The mixture A₂B in a three-dimensional trap, with Gaussian forces

Two bosons A of mass 1 and one particle B of mass 3 move in ℝ³, each with p²/2m + ½mx² (ħ = ω = 1). A pair at distance r has V = −0.5 exp(−r²) for AA and V = −0.5 exp(−r²) for AB. E is the ground-state energy.

Bounds, including those on the pairs' levels, are rounded outwards (lower ones down, upper ones up). The gap and percentages come from the printed numbers.

The total mass is 2 + 3 = 5. Post's identity makes H − 3/2 a sum of pair terms ½wp² + ½kr² + V, with k = mm′/5 and w = (m + m′)²/(5mm′). Bazley's projection certifies their levels.
pair | number | k | w | √(wk) | first order | level ≥
AA | 1 | 1/5 | 4/5 | 0.4000 | 0.6000 − 0.0962 | 0.4921
AB | 2 | 3/5 | 16/15 | 0.8000 | 1.2000 − 0.1403 | 1.0519
So E ≥ 1.5 + 0.4921 + 2 × 1.0519 = 4.0959.

The internal kinetic energy of A₂ can be reshared, since any normalized mix of pᵢ − P/N, pⱼ − P′/N′ and two species' relative momentum is conjugate to r, with P and P′ their total momenta. A share s from N bosons of total mass M gives like pairs w = 4s/M, and n unlike pairs √w = Σ√(s(N − 1)²/Mn) + √((M + M′)²/5MM′n). A gives 0.43 (was 2/5) to AA and 0.57 (was 3/5) to AB (0.16 s to optimize).
pair | w, rounded down | √(wk) | first order | level ≥
AA | 0.43 × 2 ≥ 0.86000 | 0.4147 | 0.6221 − 0.0928 | 0.5184
AB | [√(0.57 × 1/4) + √(5/12)]² ≥ 1.0465 | 0.7924 | 1.1886 − 0.1414 | 1.0392
Now E ≥ 1.5 + 0.5184 + 2 × 1.0392 = 4.0968.

From above take exp(−½Σar²), with a = 0.24 for AA and 0.67 for AB. A pair has ⟨r²⟩ = (3/2)R and ⟨exp(−r²)⟩ = (1 + R)^(−3/2), where R is its resistance in a network of conductances a. Modes within A have stiffness 2 × 0.24 + 1 × 0.67 = 1.15. Energies are rounded up.
pair | R | (3/4)a(1/m + 1/m′) | (3/4)kR | ⟨V⟩ | all such pairs
AA | 2/1.15 ≈ 1.7391 | 0.36000 | 0.26087 | −0.11029 | 0.51058
AB | (1/2)/1.15 + 1/1.340 ≈ 1.18105 | 0.67000 | 0.53148 | −0.15522 | 2.09252
With the centre of mass, E ≤ 4.1031.

So 4.0968 ≤ E ≤ 4.1031. The gap 0.0063 is 1.5% of the trial state's Σ|⟨V⟩| = 0.421, and resharing closed 13% of Post's. Gaussians of the unrounded widths overshoot the reshared levels by totals of 0.0031 for AA and 0.0032 for AB, leaving under 0.0001 for the trial state's extra kinetic energy and rounding.

Changing only AB gives:
V for AB | A's share to AB | Post | reshared | upper
0.5 exp(−r²) | 0.48 | 4.657 | 4.670 | 4.677
−0.25 exp(−r²) | 0.55 | 4.247 | 4.250 | 4.255
−exp(−r²) | 0.61 | 3.768 | 3.768 | 3.783